Barta and Temple with polynomials for a linear-plus-quadratic potential in a ball

(a) A particle in the unit ball, with ψ = 0 on the boundary, has H = −∇² + V with V = 12r² − 2r (ħ²/2m = 1). E₀ is its lowest energy. Enclose E₀.
(b) As in (a), with V = 20r² − 2r.
(c) As in (a), with V = 30r² − 2r.

Bounds are rounded outwards (lower ones down, upper ones up), the second level without V is rounded down, and energy variances are rounded up. Gaps and percentages come from the rounded numbers as printed.

(a) The ground state has no node, so work among radial states. Here ∇²ψ = ψ″ + 2ψ′/r, with weight r².

If ψ > 0 inside, Barta's inequality gives E₀ ≥ inf U, where U = Hψ/ψ.

For ψ = (1 − r)(1 − r/2) = 1 − 3r/2 + r²/2, Hψ = 3/r − 3 − 2r + 15r² − 19r³ + 6r⁴, and
  r(2 − r)(U − 79/8) = 6 − 79r/4 + 47r²/8 + 26r³ − 12r⁴ = (r − 1/2)²[r(14 − 12r) + 45/2] + (3/8)(1 − r)² ≥ 0
so E₀ ≥ 79/8 = 9.875.

For ψ = (1 − r)(1 + r − r²) = 1 − 2r² + r³, Hψ = 12 − 14r + 12r² + 4r³ − 26r⁴ + 12r⁵, and
  (1 + r − r²)(U − 31/3) = 5/3 − 37r/3 + 61r²/3 + 14r³ − 12r⁴ = (r − 1/4)²[(1 − r)(4 + 12r) + 304/15] + (49/60)(r − 3/7)² ≥ 0
so E₀ ≥ 31/3 > 10.333.

Without V the second level of this sector is 4π² > 39. As
  V + 1/8 = 1/8 − 2r + 12r² = 8(r − 1/8)² + 4r² ≥ 0
H's second level is E₁ ≥ 39 − 1/8 > 38 = ρ. If E₁ ≥ ρ, then (H − E₀)(H − ρ) ≥ 0, so a state of mean energy η < ρ and variance σ² gives Temple's bounds η − σ²/(ρ − η) ≤ E₀ ≤ η.

For ψ = 1 − r/2 − 5r²/4 + 3r³/4, (H − 12)ψ = 1/r − 9/2 − 5r + 28r² − 25r³/2 − 33r⁴/2 + 9r⁵. Averaging over the normalized measure, ⟨rⁿ⟩ = 3/(n + 3). Then
  ‖ψ‖² = ⟨1 − r − 9r²/4 + 11r³/4 + 13r⁴/16 − 15r⁵/8 + 9r⁶/16⟩ = 1 − 3/4 − 27/20 + 11/8 + 39/112 − 45/64 + 3/16 = 241/2240
  (ψ, (H − 12)ψ) = ⟨1/r − 5 − 4r + 295r²/8 − 189r³/8 − 49r⁴ + 431r⁵/8 + 27r⁶/4 − 189r⁷/8 + 27r⁸/4⟩ = 3/2 − 5 − 3 + 177/8 − 189/16 − 21 + 1293/64 + 9/4 − 567/80 + 81/44 = 67/3520
  ‖(H − 12)ψ‖² = ⟨1/r² − 9/r + 41/4 + 101r − 252r² − 401r³/2 + 2151r⁴/2 − 616r⁵ − 3431r⁶/4 + 1833r⁷/2 + 189r⁸/4 − 297r⁹ + 81r¹⁰⟩ = 3 − 27/2 + 41/4 + 303/4 − 756/5 − 401/4 + 6453/14 − 231 − 3431/12 + 5499/20 + 567/44 − 297/4 + 243/13 = 4091/12012
so η = 12 + (67/3520)/(241/2240) = 32281/2651 and σ² = (4091/12012)/(241/2240) − (469/2651)² < 3.14. Thus E₀ ≥ 32281/2651 − 3.14/(38 − 32281/2651) > 12.055.

So 12.055 ≤ E₀ ≤ 12.177, a gap of 1.2% of the kinetic energy (9.98). Numerically (uncertified) E₀ ≈ 12.1526. On the same scale the lower bounds 9.875, 10.333 and 12.055 miss it by 23%, 18% and 0.98%, and the upper by 0.24%.

(b) For ψ = (1 − r)(1 − r/2) = 1 − 3r/2 + r²/2, Hψ = 3/r − 3 − 2r + 23r² − 31r³ + 10r⁴, and
  r(2 − r)(U − 23/2) = 6 − 23r + 15r²/2 + 42r³ − 20r⁴ = (r − 1/2)²[r(22 − 20r) + 21/2] + 24(r − 3/8)² ≥ 0
so E₀ ≥ 23/2 = 11.5.

As
  V + 1/8 = 1/8 − 2r + 20r² = 8(r − 1/8)² + 12r² ≥ 0
H's second level is E₁ ≥ 39 − 1/8 > 38 = ρ.

For ψ = 1 − r/2 − 3r²/2 + r³, (H − 14)ψ = 1/r − 5 − 7r + 42r² − 21r³ − 32r⁴ + 20r⁵. Averaging over the normalized measure, ⟨rⁿ⟩ = 3/(n + 3). Then
  ‖ψ‖² = ⟨1 − r − 11r²/4 + 7r³/2 + 5r⁴/4 − 3r⁵ + r⁶⟩ = 1 − 3/4 − 33/20 + 7/4 + 15/28 − 9/8 + 1/3 = 79/840
  (ψ, (H − 14)ψ) = ⟨1/r − 11/2 − 6r + 54r² − 73r³/2 − 183r⁴/2 + 219r⁵/2 + 17r⁶ − 62r⁷ + 20r⁸⟩ = 3/2 − 11/2 − 9/2 + 162/5 − 73/4 − 549/14 + 657/16 + 17/3 − 93/5 + 60/11 = 359/18480
  ‖(H − 14)ψ‖² = ⟨1/r² − 10/r + 11 + 154r − 413r² − 442r³ + 2418r⁴ − 1516r⁵ − 2527r⁶ + 3024r⁷ + 184r⁸ − 1280r⁹ + 400r¹⁰⟩ = 3 − 15 + 11 + 231/2 − 1239/5 − 221 + 7254/7 − 1137/2 − 2527/3 + 4536/5 + 552/11 − 320 + 1200/13 = 12641/15015
so η = 14 + (359/18480)/(79/840) = 24691/1738 and σ² = (12641/15015)/(79/840) − (359/1738)² < 8.91. Thus E₀ ≥ 24691/1738 − 8.91/(38 − 24691/1738) > 13.832.

So 13.832 ≤ E₀ ≤ 14.207, a gap of 3.7% of the kinetic energy (10.2). Numerically (uncertified) E₀ ≈ 14.1787. On the same scale the lower bounds 11.500 and 13.832 miss it by 26% and 3.4%, and the upper by 0.28%.

(c) For ψ = (1 − r)(1 − r/2) = 1 − 3r/2 + r²/2, Hψ = 3/r − 3 − 2r + 33r² − 46r³ + 15r⁴, and
  r(2 − r)(U − 79/6) = 6 − 79r/3 + 55r²/6 + 62r³ − 30r⁴ = (r − 1/3)²[r(42 − 30r) + 33/2] + 24(r − 5/12)² ≥ 0
so E₀ ≥ 79/6 > 13.16.

As
  V + 1/8 = 1/8 − 2r + 30r² = 8(r − 1/8)² + 22r² ≥ 0
H's second level is E₁ ≥ 39 − 1/8 > 38 = ρ.

For ψ = 1 − r − r²/2 + r³/2, (H − 17)ψ = 2/r − 14 + 9r + 81r²/2 − 75r³/2 − 16r⁴ + 15r⁵. Averaging over the normalized measure, ⟨rⁿ⟩ = 3/(n + 3). Then
  ‖ψ‖² = ⟨1 − 2r + 2r³ − 3r⁴/4 − r⁵/2 + r⁶/4⟩ = 1 − 3/2 + 1 − 9/28 − 3/16 + 1/12 = 25/336
  (ψ, (H − 17)ψ) = ⟨2/r − 16 + 22r + 79r²/2 − 179r³/2 + 23r⁴/4 + 70r⁵ − 103r⁶/4 − 31r⁷/2 + 15r⁸/2⟩ = 3 − 16 + 33/2 + 237/10 − 179/4 + 69/28 + 105/4 − 103/12 − 93/20 + 45/22 = −109/4620
  ‖(H − 17)ψ‖² = ⟨4/r² − 56/r + 232 − 90r − 1203r² + 1715r³ + 5893r⁴/4 − 7491r⁵/2 + 1521r⁶/4 + 2415r⁷ − 869r⁸ − 480r⁹ + 225r¹⁰⟩ = 12 − 84 + 232 − 135/2 − 3609/5 + 1715/2 + 17679/28 − 22473/16 + 507/4 + 1449/2 − 237 − 120 + 675/13 = 8761/7280
so η = 17 + (−109/4620)/(25/336) = 22939/1375 and σ² = (8761/7280)/(25/336) − (436/1375)² < 16.1. Thus E₀ ≥ 22939/1375 − 16.1/(38 − 22939/1375) > 15.92.

So 15.92 ≤ E₀ ≤ 16.69, a gap of 7.3% of the kinetic energy (10.6). Numerically (uncertified) E₀ ≈ 16.543. On the same scale the lower bounds 13.16 and 15.92 miss it by 32% and 5.9%, and the upper by 1.4%.